Raising a lower bound a few pairs of Majorana operators at a time: the π electrons of thiozone

Thiozone (S₃, SMILES S=S=S, with its heavy atoms numbered from the left). Bond lengths in Å: S1–S2, S2–S3 1.93. We keep 4 electrons in 3 atom-centred combinations of RHF/cc-pVDZ orbitals, and freeze the other 44. They are 1 = p(S1), 2 = p(S2), 3 = p(S3).

Let a_p and b_p remove an up and a down electron from orbital p, and E_pq = a_p†a_q + b_p†b_q. Then H = Σ h_pq E_pq + ½ Σ (pq|rs) (E_pq E_rs − δ_qr E_ps) is defined by these rounded integrals, with h_pq = h_qp and (pq|rs) = (qp|rs) = (rs|pq). Any others are set to zero. That can drop small repulsion integrals, apart from their mean field, which we add to h. With that and the rounding, this H is only a model of the active space. Energies are in millihartree.
h11 = −1150, h22 = −1336, h33 = −1150, h12 = −82, h13 = 8, h23 = −82
(11|11) = 471, (11|22) = 253, (11|33) = 160, (22|22) = 492, (22|33) = 253, (33|33) = 471
(12|12) = 5, (23|23) = 5
(11|12) = 6, (11|13) = 3, (11|23) = −4, (22|13) = −4, (33|12) = −4, (33|13) = 3, (33|23) = 6
(12|23) = −2

Number the spin orbitals so that c_p = a_p and c_(p+3) = b_p. Take the Majorana operators x_j = c_j† + c_j and w_j = c_j† − c_j, the second without its usual factor of i, to keep everything real. They all anticommute, and x_j† = x_j, w_j† = −w_j, x_j² = 1 and w_j² = −1. The occupation of spin orbital j is (1 − x_j w_j)/2. Then H is the average of this sum and its image under the exchange of up and down, j ↔ j + 3:
−2616.5 + 504 x1w1 + 83 x1w2 − 8 x1w3 − 83 w1x2 + 8 w1x3 + 589 x2w2 + 83 x2w3 − 83 w2x3 + 504 x3w3 + 124 x1w1x2w2 − 2 x1w1x2w3 + 2 x1w1w2x3 + 80 x1w1x3w3 + 117.75 x1w1x4w4 + 3 x1w2x4w4 + 1.5 x1w3x4w4 − 3 w1x2x4w4 − 1.5 w1x3x4w4 + 126.5 x1w1x5w5 − 2 x1w1x5w6 + 2 x1w1w5x6 + 80 x1w1x6w6 − x1x2w2w3 − 2 x1w2x3w3 + 1.25 x1w2x4w5 − 2.5 x1w2w4x5 − x1w2x5w6 + x1w2w5x6 − 2 x1w2x6w6 − 2 x1w3x5w5 + 1.5 x1w3x6w6 + w1x2w2x3 + 2 w1x2x3w3 + 1.25 w1x2w4x5 + w1x2x5w6 − w1x2w5x6 + 2 w1x2x6w6 + 2 w1x3x5w5 − 1.5 w1x3x6w6 + 124 x2w2x3w3 + 123 x2w2x5w5 + 126.5 x2w2x6w6 + 1.25 x2w3x5w6 − 2.5 x2w3w5x6 + 3 x2w3x6w6 + 1.25 w2x3w5x6 − 3 w2x3x6w6 + 117.75 x3w3x6w6

E₀ is the lowest energy of this finite-basis H for N↑ = 2 up and N↓ = 2 down electrons. ⟨H⟩ is linear in the moments, the expectation values of products of Majorana operators. As H is real, we can take the state to be real. Then products that are minus their own adjoint have moment zero, and so do those that change N↑ by an odd number. We also average the state over the exchange, so that images have the same moment. Minimizing ⟨H⟩ over all values of the moments that meet a chosen set of necessary conditions is a semidefinite program, and gives a lower bound (the moment or sum-of-squares hierarchy, or bootstrap).

The conditions that we impose are:
- Box bounds: every moment is within ±1.
- The square O†O has ⟨O†O⟩ ≥ 0 for every real combination O of the operators in a chosen basis, so that their moment matrix ⟨A†B⟩ is positive semidefinite. The basis can hold 1 and any product of two Majorana operators. The matrix has two blocks: mixed, for those that change N↑ by one, and same-spin, for the others. A moment enters the program when it first appears in H or in a condition, so a larger basis can bring new unknowns. So we test a candidate on the known part of its matrix, leaving out the operators whose products with it are new moments.
- Sum rules: ⟨(2N↑ − 4)P⟩ = ⟨(2N↓ − 4)P⟩ = 0 for every operator P that the basis can hold, where 2N↑ = 3 − x1w1 − x2w2 − x3w3 and 2N↓ = 3 − x4w4 − x5w5 − x6w6.

This H is small enough to diagonalize, so we do that first. To make a trial state, we take the main kets of the exact lowest state, and optimize and round their amplitudes. This trial state, which we don't normalize, gives an upper bound. Its kets give the occupations of the spin orbitals, whose creators stand in that order.
ψ = 50|011110⟩ + 50|110011⟩ + 40|101110⟩ + 40|110101⟩ + 40|011101⟩ + 40|101011⟩ + 31|101101⟩ + 17|110110⟩ + 17|011011⟩
Its energy is U ≈ −3452.128. By the gap we mean U minus the lower bound, and by a gain or loss a rise or fall of the lower bound. We also use E₀ to judge our progress and decide when to stop.

We start with these operators in the basis:
Block same-spin: 1, x1w1, x1x2, x1w2, x1x3, x1w3, w1x2, w1w2, w1x3, w1w3, x2w2, x2x3, x2w3, w2x3, w2w3, x3w3
The bound is then −3686.4.

At each step we look for single operators or small groups that would rule out the current minimizer, and shortlist them, mainly by cheap estimates that use ψ. We try each candidate by solving again, and keep the one that raises the bound most per operator. Those that we show or work through are picked afterwards: the winner, and a sample that favours large gains and violations. Choices are made before rounding, and ties or very near ties are broken arbitrarily. Gains, losses and computed bounds follow from the rounded gaps, so a very small gain or loss shows as zero. Moments, matrix entries, weights and other diagnostics are each rounded from unrounded values, so they can disagree in the last digits, or show as zero when small. Numbers are computed in floating point unless they are called proved. Proved bounds are rounded outwards, and the windows between them come from the printed numbers. By the minimizer we mean the optimal moments, taken near their analytic centre if they aren't unique.

The dual solution is a certificate: it writes ⟨H⟩ as the bound plus nonnegative terms, such as weighted squares. A term's slack is its value in ψ, so the slacks add up to the gap and show where the bound, or ψ, falls short. In a tight certificate, an operator's square can therefore have a large weight only if the operator nearly annihilates ψ. A certificate's split into squares isn't unique, so squares that we quote in different places can come from different splits.

Step 1. The gap is 234.3. We try 23 candidates, and show 7.
Terms with most slack, taking at most one from each block: 78(1 + ⟨x1w1x4w4⟩) has 57; 78(1 + ⟨x3w3x6w6⟩) has 57.
(a) The minimizer has ⟨w1x2x4w4⟩ = 1 (−0.40 in ψ; coefficient −3 in ⟨H⟩, counting every term with this moment), ⟨x1w1w5x6⟩ = −1 (0.01 in ψ; coefficient 2 in ⟨H⟩), ⟨x1w1x4w4⟩ = −1 (−0.27 in ψ), ⟨x1w1w2x3⟩ = −0.71 and ⟨w1x2w2x3⟩ = 0.51. For O = x4w4 + 0.8 w2x3 + 0.7 x1w1 − 0.6 w1x2,
⟨O†O⟩ = 2.49 + 1.6⟨x1w1w5x6⟩ + 1.4⟨x1w1x4w4⟩ − 1.2⟨w1x2x4w4⟩ + 1.12⟨x1w1w2x3⟩ − 0.96⟨w1x2w2x3⟩ = 2.49 − 1.60 − 1.40 − 1.20 − 0.80 − 0.49 = −3.00, against 1.4 in ψ.
Adding x4w4 would constrain ⟨x1w1x4w4⟩, ⟨x1w2x4w4⟩, ⟨w1x2x4w4⟩, ⟨x1w1x5w6⟩ and ⟨x1w1w5x6⟩, whose box-bound terms have slack 57 + 4 + 4 + 2 + 2 = 69. It gains 93.6.
(b) The minimizer has ⟨x1w1⟩ = −0.49 and ⟨w1x2⟩ = 0.71. For O = x2x4 + 0.9 w1w4 + 0.8 w1x4,
⟨O†O⟩ = 2.45 − 1.8⟨w1x2x4w4⟩ − 1.6⟨w1x2⟩ + 1.44⟨x1w1⟩ = 2.45 − 1.80 − 1.14 − 0.71 = −1.20, against 1.7 in ψ.
Adding w1x4, w1w4 and x2x4 would constrain ⟨w1x2x4w4⟩, whose box-bound term has slack 4. They gain 2.2.
Gains from other candidates: x4w4, x4w5 and x5w6 → 108.4; x4w5 → 11.9; x4w5, w4x5 and x6w6 → 106.9; x5w5 → 77.6; x6w6 → 93.6.
We keep x4w4.

Step 2. The gap is 140.7. We try 23 candidates, and show 11.
Terms with most slack: 36(1 + ⟨x2w2x5w5⟩) has 36; 44(1 + ⟨x3w3x6w6⟩) has 32.
(a) The minimizer has ⟨w1x2x5w5⟩ = 0.69 (−0.22 in ψ; coefficient 0 in ⟨H⟩), ⟨x2w2x6w6⟩ = 1 (0.17 in ψ), ⟨w2x3x5w5⟩ = −1 (−0.22 in ψ; coefficient 0 in ⟨H⟩), ⟨w1x2w2x3⟩ = 0.47 and ⟨w1x2x3w3⟩ = −0.63. For O = x5w5 − 0.8 w1x2 − 0.8 x3w3 + 0.7 w2x3,
⟨O†O⟩ = 2.77 − 1.6⟨w1x2x5w5⟩ − 1.6⟨x2w2x6w6⟩ + 1.4⟨w2x3x5w5⟩ + 1.28⟨w1x2x3w3⟩ − 1.12⟨w1x2w2x3⟩ = 2.77 − 1.10 − 1.60 − 1.40 − 0.81 − 0.53 = −2.67, against 1.2 in ψ.
Adding x5w5 would constrain ⟨x2w2x5w5⟩, ⟨x2w2x6w6⟩, ⟨x2w3x5w5⟩ and ⟨w2x3x5w5⟩, whose box-bound terms have slack 36 + 29 + 2 + 2 = 69. It gains 105.9.
(b) The minimizer has ⟨x1w2w4x5⟩ = 1 (−0.33 in ψ; coefficient −2.5 in ⟨H⟩), ⟨x1w2⟩ = −0.63 and ⟨w1x2⟩ = 0.63. For O = w1w5 + x2x4 + 0.8 w1x4,
⟨O†O⟩ = 2.64 − 2⟨x1w2w4x5⟩ + 1.6⟨x1w2⟩ − 1.6⟨w1x2⟩ = 2.64 − 2.00 − 1.01 − 1.01 = −1.38, against 1.4 in ψ.
Adding w1x4, w1w5 and x2x4 would constrain ⟨x1w2w4x5⟩, whose box-bound term has slack 3. They gain 2.0.
Gains from other candidates: x4w5 → 7.3; x4w5, x5w5 and x5w6 → 115.3; x4w5 and x5w6 → 14.8; x4w5, x5w6 and x6w6 → 115.3; w4x5 → 7.3; w4x5 and w5x6 → 14.8; w4x5, w5x6 and x6w6 → 115.3; x5w5, x5w6 and w5x6 → 113.8; x6w6 → 105.9.
We keep x5w5. The new certificate has x5w5 in the square of x3w3 − 0.52 x5w5 − 0.44 x4w4 − 0.38 x2x3 + …, with weight 111.

Step 3. The gap is 34.8. We try 22 candidates, and show 13.
Terms with most slack: the square of x1w1 + x3w3 − 0.45 x5w5 + 0.53 + … with weight 84 has 10; 2.5(1 − ⟨x1w2w4x5⟩) has 3.3.
(a) The minimizer has ⟨x1w2x4w5⟩ = −1 (0.33 in ψ; coefficient 1.25 in ⟨H⟩), ⟨x1w2x5w6⟩ = 1 (0.49 in ψ; coefficient −1 in ⟨H⟩) and ⟨x1x2w2w3⟩ = −0.41. For O = x4w5 + 0.8 x1w2 − 0.8 x2w3,
⟨O†O⟩ = 2.28 + 1.6⟨x1w2x4w5⟩ − 1.6⟨x1w2x5w6⟩ + 1.28⟨x1x2w2w3⟩ = 2.28 − 1.60 − 1.60 − 0.52 = −1.44, against 1.4 in ψ.
Adding x4w5 would bring in the new moments ⟨x1w3x4w5⟩ and ⟨w1x3x4w5⟩, and constrain ⟨x1w2w4x5⟩, ⟨x1w2x4w5⟩, ⟨x1w2x5w6⟩ and ⟨x1w2w5x6⟩, whose box-bound terms have slack 3.3 + 1.7 + 0.5 + 0.5 = 6.0. It gains 4.9.
(b) The minimizer has ⟨x2w3w5x6⟩ = 1 (−0.33 in ψ; coefficient −2.5 in ⟨H⟩) and ⟨x1w2w5x6⟩ = −1 (−0.49 in ψ; coefficient 1 in ⟨H⟩). For O = w5x6 + 0.8 x1w2 − 0.8 x2w3,
⟨O†O⟩ = 2.28 + 1.6⟨x1w2w5x6⟩ − 1.6⟨x2w3w5x6⟩ + 1.28⟨x1x2w2w3⟩ = 2.28 − 1.60 − 1.60 − 0.52 = −1.44, against 1.4 in ψ.
Adding w5x6 would bring in the new moments ⟨x1w3w5x6⟩ and ⟨w1x3w5x6⟩, and constrain ⟨x2w3w5x6⟩, ⟨w2x3w5x6⟩, ⟨x1w2w5x6⟩ and ⟨w1x2w5x6⟩, whose box-bound terms have slack 3.3 + 1.7 + 0.5 + 0.5 = 6.0. It gains 4.9.
Gains from other candidates: x4w5 and w4x5 → 7.9; x4w5, w4x5 and x5w6 → 11.7; x4w5, w4x5 and w5x6 → 11.7; x4w5 and x5w6 → 9.4; x4w5, x5w6 and w5x6 → 11.7; w4x5 → 4.9; w4x5 and w5x6 → 9.4; x5w6 → 4.9; x5w6 and w5x6 → 7.9; x1w4, x1x5 and w2x5 → 1.5; w1w5, x2x4 and x2w5 → 1.5.
We keep x4w5. The new certificate has x4w5 in the square of x1w1 + 0.92 x4w4 − 0.46 w1x2 + 0.44 x4w5 + 1.04 + …, with weight 6.3, and its cross terms with x4w5 supply all of the coefficient −2.5 of ⟨x1w2w4x5⟩ in ⟨H⟩.

Step 4. The gap is 29.89. We try 22 candidates, and show 10.
(a) The minimizer has ⟨w2x3w5x6⟩ = −1 (0.33 in ψ; coefficient 1.25 in ⟨H⟩), ⟨w1x2w5x6⟩ = 1 (0.49 in ψ; coefficient −1 in ⟨H⟩) and ⟨w1x2w2x3⟩ = 0.40. For O = w5x6 − 0.8 w1x2 + 0.8 w2x3,
⟨O†O⟩ = 2.28 − 1.6⟨w1x2w5x6⟩ + 1.6⟨w2x3w5x6⟩ − 1.28⟨w1x2w2x3⟩ = 2.28 − 1.60 − 1.60 − 0.51 = −1.43, against 1.4 in ψ.
Adding w5x6 would bring in the new moments ⟨x1w3w5x6⟩ and ⟨w1x3w5x6⟩. It gains 4.20.
(b) The minimizer has ⟨x2w3w5x6⟩ = 1 (−0.33 in ψ; coefficient −2.5 in ⟨H⟩), ⟨x2w3⟩ = −0.56 and ⟨w2x3⟩ = 0.56. For O = w2w6 + x3x5 + 0.8 x3w6,
⟨O†O⟩ = 2.64 − 2⟨x2w3w5x6⟩ − 1.6⟨w2x3⟩ + 1.6⟨x2w3⟩ = 2.64 − 2.00 − 0.90 − 0.90 = −1.16, against 1.4 in ψ.
Adding w2w6, x3x5 and x3w6 gains 1.53.
Gains from other candidates: x4x5 → 0.34; w4x5 → 2.95; w4x5, x5w6 and w5x6 → 8.34; w4x5 and w5x6 → 6.77; w4x6 → 0.88; x5w6 → 4.46; x2w5, x2x6 and w3w5 → 1.53; w2x6, x3w5 and x3x6 → 0.77.
We keep x5w6.

If a square averages to −v at the minimizer, forcing it up to zero should raise the bound by about kv²/2, where k is its stiffness. A new operator often gains more than that, since it allows other squares too. One extra solve gives the stiffness of every square: 1/k = gᵀ(∇²Φ)⁻¹g, where g is the gradient of that average with respect to the independent moments, and Φ = −μ Σ log det is the interior-point solver's barrier, summed over the blocks and scalar inequalities, at the central path's point with μ = gap/200. These estimates can be a poor guide, so we leave them out at steps where box bounds account for much of the gap.

Step 5. The gap is 25.43. We try 22 candidates, and show 7.
Terms with most slack: the square of x1w1 + x3w3 − 0.45 x5w5 + 0.53 + … with weight 82 has 11.
(a) The minimizer has ⟨w1x2w4x5⟩ = −1 (0.33 in ψ; coefficient 1.25 in ⟨H⟩) and ⟨w1x2⟩ = 0.55. For O = w1x5 + x2w4 + 0.8 w1w4,
⟨O†O⟩ = 2.64 + 2⟨w1x2w4x5⟩ − 3.2⟨w1x2⟩ = 2.64 − 2.00 − 1.76 = −1.12, against 1.4 in ψ.
Adding w1w4, w1x5 and x2w4 would give the enlarged matrix the lowest eigenvalue −0.42, whose eigenvector's square has stiffness 22, which suggests a gain of 1.9. They gain 0.75.
(b) For O = w1w4 + x2x5 + 0.8 x2w4,
⟨O†O⟩ = 2.64 + 2⟨w1x2w4x5⟩ − 3.2⟨w1x2⟩ = 2.64 − 2.00 − 1.76 = −1.12, against 1.4 in ψ.
Adding w1w4, x2w4 and x2x5 would give eigenvalue −0.42 and stiffness 22, so we expect 1.9. They gain 0.75.
Gains from other candidates: w4x5 → 2.31; w4x5 and w5x6 → 3.88; w5x6 → 2.31; w1x5, x2w4 and x2x5 → 0.75; w2w5, w2x6 and x3w5 → 0.75.
We keep w4x5.

Step 6. The gap is 23.12. We try 22 candidates, and show 7.
The off-diagonal moments that lower the minimizer's energy most, relative to ψ, are ⟨w2x3w5x6⟩ = −1 (0.33 in ψ; coefficient 1.25 in ⟨H⟩), ⟨x2w3w5x6⟩ = 0.07 (−0.33 in ψ; coefficient −2.5 in ⟨H⟩) and ⟨x1w2w4x5⟩ = −0.01 (−0.33 in ψ; coefficient −2.5 in ⟨H⟩).
add | lowest eigenvector of the enlarged matrix | eigenvalue −v | eigenvector's square in ψ | k | kv²/2 | gain
x4x5 | 0.6 x4x5 + 0.4 x4w4 − 0.3 x2w2 + 0.3 x4w5 + … | −0.041 | 0.19 | 46 | 0.04 | 0.07
w5x6 | 0.7 w2x3 + 0.6 w5x6 + 0.2 x1x3 − 0.2 + … | −0.67 | 0.27 | 23 | 5.2 | 1.57
x1w5, w2w5, x3x6 | 0.7 w2w5 + 0.6 x3x6 + 0.3 x1w5 | −0.14 | 1.0 | 19 | 0.19 | 0.20
w2w5, w2x6, x3w5 | 0.6 w2x6 + 0.6 x3w5 + 0.5 w2w5 | −0.42 | 0.53 | 24 | 2.1 | 0.75
w2w5, w2x6, x3x6 | 0.6 w2w5 + 0.6 x3x6 + 0.5 w2x6 | −0.42 | 0.53 | 24 | 2.1 | 0.75
w2w5, x3w5, x3x6 | 0.6 w2w5 + 0.6 x3x6 + 0.5 x3w5 | −0.42 | 0.53 | 24 | 2.1 | 0.75
w2x6, x3x4, x3w5 | 0.7 x3w5 + 0.6 w2x6 + 0.3 x3x4 | −0.14 | 1.0 | 19 | 0.19 | 0.20
We keep w5x6.

Step 7. The gap is 21.55. We try 13 candidates, and show 7.
Gains from some candidates: x4x5, w4w5 and x5x6 → 0.90; x4x5 and w5w6 → 0.10; x4w6 → 1.03; w4w5, x5x6 and w5w6 → 0.90; w4x6 → 1.03; x5x6 → 0.07; w5w6 → 0.07.
A larger group can help where its members can't. So when progress is slow, we may also add many of a block's operators at once, and repeatedly drop those that the certificate needs least. Of the groups along the way that are small enough for one step (never over 14) and keep over 15% of the gain that the pruning starts with, we take the one that gains most per operator. Blocks that lack fewer than four operators are left out. A dash means that the operators added gain too little to be worth pruning, or that pruning left no such group.
block | missing operators | gain from all | group left by pruning | its gain | per operator
same-spin | 9 | 1.12 | – | – | –
mixed | 36 | 21.54 | x1x4, x1w4, w1x4, w1w4, x2x4, w2x4, x3x5, x3w5, x3x6, x3w6, w3x6, w3w6 | 19.35 | 1.61
We keep x1x4, x1w4, w1x4, w1w4, x2x4, w2x4, x3x5, x3w5, x3x6, x3w6, w3x6 and w3w6.

Step 8. The gap is 2.204. We try 36 candidates.
Terms with most slack: the square of x1w1 + x3w3 − 0.42 x5w5 + 0.34 x1x2 + … with weight 45 has 1.9.
As a check, we then solve for each operator not yet in block same-spin, with these gains: x4x5 → 0.130; x4x6 → 0.167; x4w6 → 0.418; w4w5 → 0.127; w4x6 → 0.418; w4w6 → 0.086; x5x6 → 0.130; w5w6 → 0.127; x6w6 → 0.000.
And for each not yet in block mixed: x1x5 → 0.032; x1w5 → 0.113; x1x6 → 0.006; x1w6 → 0.063; w1x5 → 0.001; w1w5 → 0.033; w1x6 → 0.063; w1w6 → 0.040; x2w4 → 0.023; x2x5 → 0.000; x2w5 → 0.018; x2x6 → 0.032; x2w6 → 0.001; w2w4 → 0.133; w2x5 → 0.018; w2w5 → 0.000; w2x6 → 0.113; w2w6 → 0.033; x3x4 → 0.395; x3w4 → 0.295; w3x4 → 0.295; w3w4 → 0.116; w3x5 → 0.023; w3w5 → 0.133.
The best of these is also the best of our candidates. We keep x4w6.

Step 9. The gap is 1.786. We try 31 candidates, and show 10.
add | eigenvector | −v | in ψ | k | kv²/2 | gain
x4x5 | 0.6 x4x5 + 0.4 x1x3 − 0.4 x2x3 + 0.3 x4w5 + … | −0.15 | 0.013 | 1.1 | 0.012 | 0.204
x4x6 | 0.6 x4x6 + 0.4 x1x2 + 0.4 x2x3 − 0.2 x1x3 + … | −0.19 | 0.012 | 1.1 | 0.020 | 0.331
w4w6 | 0.5 w1w3 + 0.4 w4w6 + 0.3 w1x3 + 0.3 x1x3 + … | −0.031 | 0.0033 | 130 | 0.062 | 0.100
w5w6 | 0.6 x1x3 − 0.5 w5w6 − 0.3 x5w6 + 0.3 x5w5 + … | −0.025 | 0.0026 | 180 | 0.056 | 0.072
x1x5 | 0.6 x3x6 + 0.5 x3w5 − 0.3 x1x5 + 0.3 x3w6 + … | −0.034 | 0.036 | 10 | 0.006 | 0.089
x1x5, x1w5 | 0.4 x1x5 − 0.4 x3x5 + 0.4 x1w5 − 0.4 x3w5 + … | −0.087 | 0.0025 | 12 | 0.045 | 0.330
x1x6 | 0.6 x1x6 + 0.4 x2x4 + 0.4 x3x5 + 0.2 w1w4 + … | −0.10 | 0.17 | 0.46 | 0.002 | 0.076
x1w6, w1x6 | 0.4 w2x4 − 0.4 x3w5 − 0.3 x1w6 + 0.3 w1x6 + … | −0.021 | 0.012 | 230 | 0.051 | 0.131
x2x6, w2x6 | 0.4 x2x6 − 0.4 x2x4 + 0.4 w2x6 − 0.4 w2x4 + … | −0.087 | 0.0025 | 12 | 0.045 | 0.341
w2x6 | 0.5 w1x4 + 0.5 x2x4 − 0.4 w2x6 − 0.3 x3x6 + … | −0.011 | 0.069 | 6.5 | <0.001 | 0.049
We keep x4x6.

Step 10. The gap is 1.455. We try 35 candidates, and show 7.
Terms with most slack: the square of x3w3 + 0.99 x1w1 − 0.48 x5w5 − 0.47 x2x3 + … with weight 42 has 1.22.
add | eigenvector | −v | in ψ | k | kv²/2 | gain
x4x5 | 0.5 x4x5 + 0.5 x2x3 + 0.3 w2x3 + 0.3 x4w5 + … | −0.012 | 0.0021 | 2700 | 0.19 | 0.188
x2w4, x2w5, w2w4 | 0.5 x1x4 + 0.5 x2x4 + 0.5 w1x4 + 0.4 w2x4 + … | −0.013 | 0.0041 | 6600 | 0.56 | 0.526
x2w4, w2w4 | 0.4 x2w4 − 0.4 w2x4 − 0.4 x2x4 + 0.4 w1w4 + … | −0.017 | 0.0028 | 3900 | 0.56 | 0.404
w2w4 | 0.5 x3w6 + 0.4 x3x6 + 0.4 x3x5 + 0.1 w2w4 + … | −0.0042 | 0.0050 | 5000 | 0.044 | 0.057
x3x4, w3x4, w3w4 | 0.4 w3x4 + 0.3 x3x4 − 0.3 w3x6 − 0.3 x1w4 + … | −0.026 | 0.0062 | 680 | 0.23 | 0.439
x3w4 | 0.4 x1x4 + 0.4 w1x4 + 0.4 x3x6 − 0.2 x3w4 + … | −0.0049 | 0.0046 | 12000 | 0.14 | 0.275
w3x4 | 0.4 x3x6 + 0.4 x1x4 + 0.4 x3w6 − 0.2 w3x4 + … | −0.0045 | 0.0038 | 15000 | 0.15 | 0.300
We keep w3x4.

Step 11. The gap is 1.155. We try 33 candidates, and show 7.
add | eigenvector | −v | in ψ | k | kv²/2 | gain
x4x5 | 0.5 x4x5 + 0.5 x2x3 + 0.3 w2x3 + 0.3 x4w5 + … | −0.011 | 0.0013 | 870 | 0.053 | 0.092
w4x6 | 0.5 x4x6 − 0.4 w1x3 + 0.4 w4x6 − 0.3 x1x3 + … | −0.0087 | 0.00070 | 830 | 0.031 | 0.135
w4w6 | 0.5 x4w4 − 0.3 x3w3 − 0.3 x4x6 + 0.2 w4w6 + … | −0.0017 | 0.00065 | 2500 | 0.004 | 0.029
x2w4, x2w5, w2w4 | 0.5 x2x4 + 0.5 w1x4 + 0.5 x1x4 + 0.4 w2x4 + … | −0.012 | 0.0035 | 6200 | 0.45 | 0.414
x2w4, w2w4 | 0.4 x2w4 − 0.4 w2x4 − 0.4 x2x4 + 0.4 w1w4 + … | −0.016 | 0.0020 | 3000 | 0.38 | 0.330
x2w4, w2w4, w2w5 | 0.5 x1x4 + 0.5 w2x4 + 0.5 w1x4 + 0.4 x2x4 + … | −0.012 | 0.0030 | 8200 | 0.59 | 0.469
w2x5 | 0.6 x3x5 + 0.4 x3w5 + 0.4 x3w6 + 0.09 w2x5 + … | −0.0016 | 0.0047 | 1200 | 0.002 | 0.001
We keep x2w4 and w2w4. The new certificate has x2w4 in the square of x1x4 + 0.92 w1x4 + 0.9 w2x4 − 0.57 x2w4 + …, with weight 10.

Step 12. The gap is 0.825. We try 32 candidates, and show 8.
Off the diagonal, the energy is lowered most by ⟨x1w2w4x5⟩ = −0.29 (−0.33 in ψ; coefficient −2.5 in ⟨H⟩), ⟨x2w3w5x6⟩ = −0.29 (−0.33 in ψ; coefficient −2.5 in ⟨H⟩), ⟨x1w2x4w5⟩ = 0.29 (0.33 in ψ; coefficient 1.25 in ⟨H⟩) and ⟨w1x2w4x5⟩ = 0.29 (0.33 in ψ; coefficient 1.25 in ⟨H⟩).
add | eigenvector | −v | in ψ | k | kv²/2 | gain
w4w5 | 0.5 x2x3 + 0.5 w4w5 + 0.3 w4x5 − 0.3 x3w3 + … | −0.016 | 0.0023 | 350 | 0.045 | 0.083
w4x6 | 0.6 x4x6 + 0.3 w4x6 − 0.3 w1w2 + 0.3 x1x2 + … | −0.0049 | 0.00060 | 2600 | 0.031 | 0.079
x5x6 | 0.4 x5x6 + 0.4 w1w2 − 0.4 x1w1 + 0.4 x5w5 + … | −0.019 | 0.0008 | 250 | 0.045 | 0.059
x2w5 | 0.5 x1x4 + 0.5 w1x4 + 0.5 x2x4 + 0.07 x2w5 + … | −0.0017 | 0.0019 | 58000 | 0.084 | 0.084
x2w5, w2w5 | 0.5 w2x4 + 0.4 x1x4 + 0.4 w1x4 + 0.4 x2x4 + … | −0.013 | 0.0023 | 2100 | 0.18 | 0.260
w2w5 | 0.5 x1x4 + 0.5 w1x4 + 0.5 w2x4 + 0.1 w2w5 + … | −0.0033 | 0.0040 | 12000 | 0.065 | 0.139
w2x6 | 0.5 w1w4 + 0.5 x1w4 − 0.3 x3x6 − 0.04 w2x6 + … | −0.00060 | 0.00055 | 36000 | 0.006 | 0.018
w3w4 | 0.5 w3w4 + 0.5 w3x4 + 0.3 x2w4 − 0.3 x1x4 + … | −0.014 | 0.0005 | 310 | 0.030 | 0.117
We keep w2w5.

Step 13. The gap is 0.686. We try 31 candidates, and show 7.
Terms with most slack: the square of x3w3 + 0.56 x1w1 − 0.52 x2x3 − 0.46 x5w5 + … with weight 49 has 0.46; the square of x1x4 + 0.93 w1x4 + 0.72 w2x4 + 0.59 x2x4 + … with weight 38 has 0.13.
add | eigenvector | −v | in ψ | k | kv²/2 | gain
w4w5 | 0.5 w4w5 + 0.4 w1w2 + 0.3 x5w5 + 0.3 w4x5 + … | −0.019 | 0.0019 | 470 | 0.085 | 0.122
w5w6 | 0.5 w2w3 + 0.5 w5w6 − 0.4 x5w5 + 0.3 x2w3 + … | −0.029 | 0.0027 | 160 | 0.067 | 0.108
x1w6, w3x5, w3w5 | 0.5 x3w5 − 0.4 w3w5 − 0.4 w3x5 + 0.3 x3x5 + … | −0.022 | 0.0031 | 1200 | 0.29 | 0.387
x2w5 | 0.5 w2x4 + 0.4 x2x4 + 0.4 x1x4 + 0.2 x2w5 + … | −0.0058 | 0.0011 | 2800 | 0.047 | 0.121
x2x6 | 0.5 w2x4 − 0.4 x2w4 + 0.4 x1x4 − 0.2 x2x6 + … | −0.0061 | 0.0048 | 2100 | 0.039 | 0.142
w2w6, w3x5, w3w5 | 0.4 w3w5 − 0.4 x3w5 + 0.4 w3x5 + 0.3 w3x6 + … | −0.028 | 0.0030 | 480 | 0.19 | 0.484
w3x5 | 0.4 x1w4 + 0.4 w1w4 − 0.4 x3w5 + 0.3 w3x5 + … | −0.0030 | 0.010 | 1300 | 0.006 | 0.009
We keep w2w6, w3x5 and w3w5.

With 27 operators added, the bound is −3452.330 and the gap is 0.202. We stop here to keep the program small.

Gains from completing one block: same-spin → 0.086; mixed → 0.195.
Putting every allowed operator into the basis would leave a gap of 0.007.

A cheaper search takes the candidate with the highest score per operator at each step, without trying the others. Let −v be the lowest eigenvalue that the candidate's block would have at the minimizer, and s the average in ψ of that eigenvector's square. From the same start, each score picks up to 18 operators, and stops sooner if it finds no candidate that fits. These are its picks, and the gap after each:
By the violation v: x4w4 → 140.7; x4w5 → 133.4; x6w6 → 29.89; x5w6 → 25.43; w4x5 → 23.12; w5x6 → 21.55; x4w6 → 20.52; w4x6 → 20.43.
By the relative violation v/(v + s): x4w4 → 140.7; x5w6 → 132.8; w5x6 → 127.4; x6w6 → 26.94; x4w5 → 23.12; w4x5 → 21.55; x4w6 → 20.52; w4x6 → 20.43.
By their product v²/(v + s): x4w4 → 140.7; x4w5 → 133.4; x6w6 → 29.89; x5w6 → 25.43; w4x5 and w5x6 → 21.55; x4w6 → 20.52; w4x6 → 20.43.
The search above, which also added many operators at once and pruned them, left 2.204 after 18 operators.

The sum-of-squares certificate for the conditions that we chose, rounded to rational numbers and verified in exact arithmetic, proves E₀ ≥ −3452.331. These are some of its main squares:
weight | operator | slack
35 | x3x6 + 0.96 x3w6 + 0.58 w3w6 + 0.56 x3w5 + … | 0.055
34 | w1w4 + 0.98 x1w4 + 0.67 x1x4 + 0.59 w1x4 + … | 0.035
22 | w1x4 + 0.93 w2x4 + 0.89 x1x4 + 0.87 x2x4 + … | 0.027
18 | x2x3 − 0.83 x3w3 + 0.79 w1x3 + 0.59 w1w2 + … | 0.049
13 | w3w6 + 0.99 w3x6 + 0.97 w3x5 + 0.93 w3w5 + … | 0.027
1.4 | x4w4 − 0.99 x4x6 − 0.91 x1x3 − 0.82 x3w3 + … | 0.009
To see why x3x6 and x3w5 go together, note that x3x6|011101⟩ = −x3w5|011110⟩. These kets have amplitudes 40 and 50 in ψ, so they cancel in x3x6 + 0.8 x3w5. Its square averages to 0.67 in ψ, against 1.0 for x3x6 alone.
Note that w1x4|101110⟩ = −x2x4|011110⟩. These kets have amplitudes 40 and 50 in ψ, so they cancel in w1x4 + 0.8 x2x4. Its square averages to 0.67 in ψ, against 1.0 for w1x4 alone.
Note that x2x3|101011⟩ = x3w3|110011⟩. These kets have amplitudes 40 and 50 in ψ, so they cancel in x2x3 − 0.8 x3w3. Its square averages to 0.67 in ψ, against 1.0 for x2x3 alone.

With the trial state, we have proved −3452.331 ≤ E₀ ≤ −3452.127, a window of 0.204. Our earlier diagonalization gave E₀ ≈ −3452.135, so the lower bound is off by 0.196 and the upper by 0.008.